Delsarte–Yudin and Cohn–Woo three-point bounds for 25 particles on the sphere S³ with the Riesz repulsion 1/r⁴

N = 25 classical particles lie on the unit sphere in ℝ⁴, and r is the chord between two. The energy E sums 1/r⁴ over all 300 pairs, and E₀ is its minimum.

Bounds are rounded outwards (lower ones down, upper ones up). The percentages that pairs and triples leave or close come from the printed bounds.

With t = x·y = 1 − r²/2, a pair has f(t) = 1/(2 − 2t)². The zonal polynomials of S³ are P₁ = t, P₂ = (4t² − 1)/3, P₃ = 2t³ − t, P₄ = (16t⁴ − 12t² + 1)/5, P₅ = (16t⁵ − 16t³ + 3t)/3, P₆ = (64t⁶ − 80t⁴ + 24t² − 1)/7, … By the addition theorem, each structure factor S_k = 1 + (2/25) Σ_pairs P_k(t) is a sum of squares. For h = Σ c_k P_k,
E = 312.5 c₀ − 12.5 h(1) + Σ_pairs (f − h) + 12.5 Σ_(k≥1) c_k S_k,
so E₀ ≥ 312.5 c₀ − 12.5 h(1) if h ≤ f and c₁, c₂, … ≥ 0.

Where should h touch f? The uniform moments are ⟨t^j⟩ = 0, 1/4, 0, 1/8, 0, 5/64, … If S₁ to S_m vanished, a particle's 24 partners would have Σ t^j = 25⟨t^j⟩ − 1 = −1, 21/4, −1, 17/8, −1, 61/64, … up to j = m. Rule m, the Gauss or Radau quadrature for these sums, puts w partners at each root t of a polynomial. As f's derivatives are nonnegative, its Hermite interpolant there is an h ≤ f. Each has c_k ≥ 0, and proves E₀ ≥ 12.5 Σ w f. The last column is the rule's own 1 + Σ w P_(m+1)(t), which no real configuration can make negative. All entries are calculated from the unrounded t and w.
m | polynomial | t (w) | f(t) | lower bound | S_(m+1)
1 | 24t + 1 | −1/24 (24) | 0.2304 | 69.1 | −6.9
2 | (t + 1)(92t − 17) | −1 (4.59), 0.185 (19.41) | 0.06250, 0.3762 | 94.8 | −6.9
3 | 80t² + 12t − 17 | −0.542 (11.14), 0.392 (12.86) | 0.1051, 0.6764 | 123.3 | −2.8
4 | (t + 1)(102t² − 10t − 17) | −1 (1.45), −0.362 (12.08), 0.460 (10.48) | 0.06250, 0.1347, 0.8580 | 133.82 | −1.6
5 | 22t³ + 12t² − 7t − 2 | −0.801 (3.8), −0.233 (10.85), 0.488 (9.35) | 0.07708, 0.1646, 0.9540 | 137.49 | 1.6
At m = 6, the rule has a root outside (−1, 1). Rule 5 has S₇ = 4.1, S₈ = −0.13, S₉ = −0.87, S₁₀ = 1.5, S₁₁ = 0.92. Imposing S_k ≥ 0 up to k = 20 gives 137.88.

For an explicit h of degree 5, round the nodes to −0.8, −0.8, −0.2, −0.2, 0.5, 0.5 (doubled where h is tangent). Calculated unrounded and shown to 4 decimals, f's divided differences are
order 0: 0.0772, 0.0772, 0.1736, 0.1736, 1, 1
order 1: 0.0857, 0.1608, 0.2894, 1.1806, 4
order 2: 0.125, 0.2143, 1.2731, 4.0278
order 3: 0.1488, 0.8145, 3.9352
order 4: 0.512, 2.4005
order 5: 1.4527
h = 0.0772 + 0.0857(t + 0.8) + 0.125(t + 0.8)² + 0.1488(t + 0.8)²(t + 0.2) + 0.512(t + 0.8)²(t + 0.2)² + 1.4527(t + 0.8)²(t + 0.2)²(t − 0.5)
= 0.2393 + 0.3973t + 0.5749t² + 1.6378t³ + 2.6911t⁴ + 1.4527t⁵
= 0.7194 + 1.6701 P₁ + 1.9449 P₂ + 1.5452 P₃ + 0.841 P₄ + 0.2724 P₅.
Here f − h = (t + 0.8)²(t + 0.2)²(t − 0.5)² f⁽⁶⁾(ξ)/720 ≥ 0, h(1) = 6.993 and E₀ ≥ 137.4.

Could real particles follow rule 5? Call its shells A, B, C. The polynomials ℓ_a = Σ ℓ_ak P_k that are 1 on shell a and 0 on the others are 0.1863 − 0.3487 P₁ + 1.0235 P₂, 0.3441 − 0.7639 P₁ − 1.8309 P₂, 0.4696 + 1.1126 P₁ + 0.8074 P₂. Sums of their products would be uniform averages, so a pair in shell c, at t, would carry 25 Σ ℓ_ak ℓ_bk P_k(t)/n_k − ℓ_a(1)δ_bc − ℓ_b(1)δ_ac triangles with the other sides a and b, where n_k = 1, 4, 9 counts harmonics. The table uses the unrounded t and ℓ, and takes each triangle on one of its sides.
ab on c | Gram determinant | count
AA on A | −1.953 | 0.056
AB on A | −0.636 | −0.198
AC on A | 0.105 | 2.938
BB on A | 0.164 | 4.9
BC on A | 0.248 | 6.151
CC on A | −0.5 | 0.262
BB on B | 0.813 | 4.181
BC on B | 0.706 | 3.958
CC on B | 0.359 | 3.242
CC on C | 0.518 | 4.483
The count is negative for AB on A. The count is positive, although a negative determinant forbids the triangle, for AA on A and CC on A.

For three distinct particles x, y, z let u = x·y, v = x·z, p = y·z − uv and q = (1 − u²)(1 − v²). The zonal polynomials of the azimuths about x become Q₀ = 1, Q₁ = p, Q₂ = (3p² − q)/2, Q₃ = (5p³ − 3pq)/2, Q₄ = (35p⁴ − 30p²q + 3q²)/8, Q₅ = (63p⁵ − 70p³q + 15pq²)/8, … Averaged over triples, M_k[i, j] = 23⟨u^i v^j Q_k⟩ + ⟨u^(i+j) (1 − u²)^k⟩ is positive semidefinite, by the same addition theorem, and the Gram determinant requires q ≥ p². A semidefinite program adds this up to total degree D, and interval arithmetic verifies its bound.
D | moments | nearest shells t (w) with w > 0.06, uncertified | lower bound | seconds
10 | 66 | …, −0.64 (0.1), −0.46 (4.1), −0.16 (8), 0.46 (1.5), 0.5 (7.6) | 138.00 | 0.3
12 | 101 | …, −0.49 (3.1), −0.21 (7.9), 0.02 (1.1), 0.46 (4.4), 0.52 (4.7) | 138.45 | 0.96
14 | 146 | …, −0.33 (5), −0.12 (5.4), 0.33 (1), 0.5 (8.2), 0.64 (0.1) | 138.72 | 2.5
16 | 203 | …, −0.45 (2.7), −0.23 (6.7), 0.01 (2), 0.4 (2.3), 0.52 (6.8) | 139.026 | 29

The best of 1000 numerical descents has, numerically, 6 kinds of site (6 + 6 + 6 + 3 + 2 + 2), with t from −0.915 to 0.596. Its verified energy gives 139.026 ≤ E₀ ≤ 139.924. Pairs alone leave 1.5% of the upper bound. Triples close 5.9% of that at D = 10, 27.9% at D = 12, 41.1% at D = 14 and 56.1% at D = 16, leaving 0.64%.

At D = 14 the gain over pairs (uncertified) falls to 84% without M₀, 6% without M₁, 44% without M₂, 66% without M₃ and 91% without M₅. It stays above 95% without any one of q ≥ p² and M₄. These tests don't cover the other constraints. At D = 16, S₁ to S₉ are 0, 0.0018, 0.00018, 0.0078, 0.037, 2.1, 2.8, 0.49, 0.13 in the relaxed optimum (where 0 means under 10⁻⁴) and 7.8×10⁻⁶, 0.00013, 0.0029, 0.010, 0.091, 2.1, 2.8, 0.23, 0.29 in the trial. On the trial, the certificate's slack comes from penalized triangles (32%), M₄ (23%), M₃ (20%), M₂ (8%), M₅ (7%) and smaller terms (10%). No pair's slack can exceed the gap, so interval bounds on it show that a ground state has every r ≥ 0.5.